Seven quantum particles joined as a network of 7 bonds: bounds from springs

Seven distinguishable particles of mass 1 move in the three-dimensional continuum at zero total momentum. They are bonded along 14, 15, 23, 24, 25, 47, 56, and H = Σpᵢ²/2mᵢ + Σ_bonds v(r), with ħ = 1. Bound the ground-state energy E for v = −1/r and v = r³.

Bounds are rounded outwards (lower ones down, upper ones up), and the constants in their formulas in the safe direction. Percentages come from the printed numbers.

If the kinetic energy is at least Σap², with each p conjugate to its bond, then E is at least the sum of the lowest levels e(a) of ap² + v. The naive split divides each particle's 1/2m equally among its bonds. Any springs kr²/2 on the bonds give a split that wastes nothing: if their ground state has ⟨r²⟩ = (3/2)D on a bond, then a = kD²/2 and p = Σₗ⟨rₗ·r⟩pₗ/⟨r²⟩ (optimized Hall–Post). In the tables D, a and e are rounded down in turn, and sums count each bond of a row. For k = 1 the normal modes' z = ω² solve (z² − 4z + 2)(z⁴ − 10z³ + 32z² − 38z + 14) = 0, and are 0.586, 0.684, 1.42, 2.87, 3.41, 5.03, so Σω = ΣD ≈ 8.57.
bonds | naive a | D | a
14, 15 | 1/4 + 1/6 = 5/12 | 1.167660 | 0.681714
23 | 1/6 + 1/2 = 2/3 | 1.323868 | 0.876313
24, 25 | 1/6 + 1/6 = 1/3 | 1.129142 | 0.637480
47, 56 | 1/6 + 1/2 = 2/3 | 1.324995 | 0.877805

For v = −1/r, scaling gives e(a) = −0.25/a. The best springs obey k ∝ 1/D^(3/2), solved by iteration (0.05 s) and rounded.
bond | naive e | e at k = 1 | tuned k | D | a | e
14 (×2) | −0.6000 | −0.3668 | 0.93 | 1.2164 | 0.6880 | −0.3634
23 | −0.3750 | −0.2853 | 0.52 | 1.7950 | 0.8377 | −0.2985
24 (×2) | −0.7500 | −0.3922 | 1 | 1.1608 | 0.6737 | −0.3711
47 (×2) | −0.3750 | −0.2849 | 0.51 | 1.8149 | 0.8399 | −0.2977
Summing over bonds gives E ≥ −3.8250 (naive), −2.3731 (k = 1) and −2.3629 (tuned k). Parabolas α + 0.0361 kr²/2 that touch v lie above it, so envelope theory gives Σα + (3/2)Σω ≤ −3.1501 + 11.0533 × √0.0361, and E ≤ −1.0499. A Gaussian with variances sD has ⟨H⟩ ≤ 2.7634/s − 4.7080/√s, so E ≤ −2.0052 at s = 1.38. Write it as exp(−ρ²/4s). Any function of this hyperradius ρ sees at most −0.61409∇² − 19.128/ρ in 18 dimensions, the operator that reproduces those terms, so E ≤ −2.0616.
Thus −2.3629 ≤ E ≤ −2.0616. Relative to the best upper bound, the three splits fall short by 86%, 15% and 15%, and the envelope misses by 49%. Tuning the springs closes 3% of the gap left at k = 1.

For v = r³, scaling gives e(a) ≥ 3.45056 a^(3/5). The best springs obey k ∝ √D, solved by iteration (0.06 s) and rounded.
bond | naive e | e at k = 1 | tuned k | D | a | e
14 (×2) | 2.040 | 2.74189 | 0.95 | 1.197738 | 0.681423 | 2.74119
23 | 2.705 | 3.18775 | 1 | 1.326514 | 0.879819 | 3.19540
24 (×2) | 1.784 | 2.63371 | 0.94 | 1.160955 | 0.633473 | 2.62377
47 (×2) | 2.705 | 3.19101 | 1 | 1.327418 | 0.881019 | 3.19801
Summing over bonds gives E ≥ 15.763 (naive), 20.32097 (k = 1) and 20.32134 (tuned k). Parabolas α + 3.17 kr²/2 that touch v lie below it, so envelope theory gives Σα + (3/2)Σω ≥ −3.762 + 12.659 × √3.17, and E ≥ 18.776. A Gaussian with variances sD has ⟨H⟩ ≤ 3.1649/s + 61.980 s^(3/2), so E ≤ 20.390 at s = 0.259. Functions of its hyperradius see at most −0.70332∇² + 0.77964 ρ³ in 18 dimensions, so E ≤ 20.373.
Thus 20.32134 ≤ E ≤ 20.373. Relative to the best upper bound, the three splits fall short by 23%, 0.26% and 0.25%, and the envelope misses by 7.8%. Tuning the springs closes under 1% of the gap left at k = 1.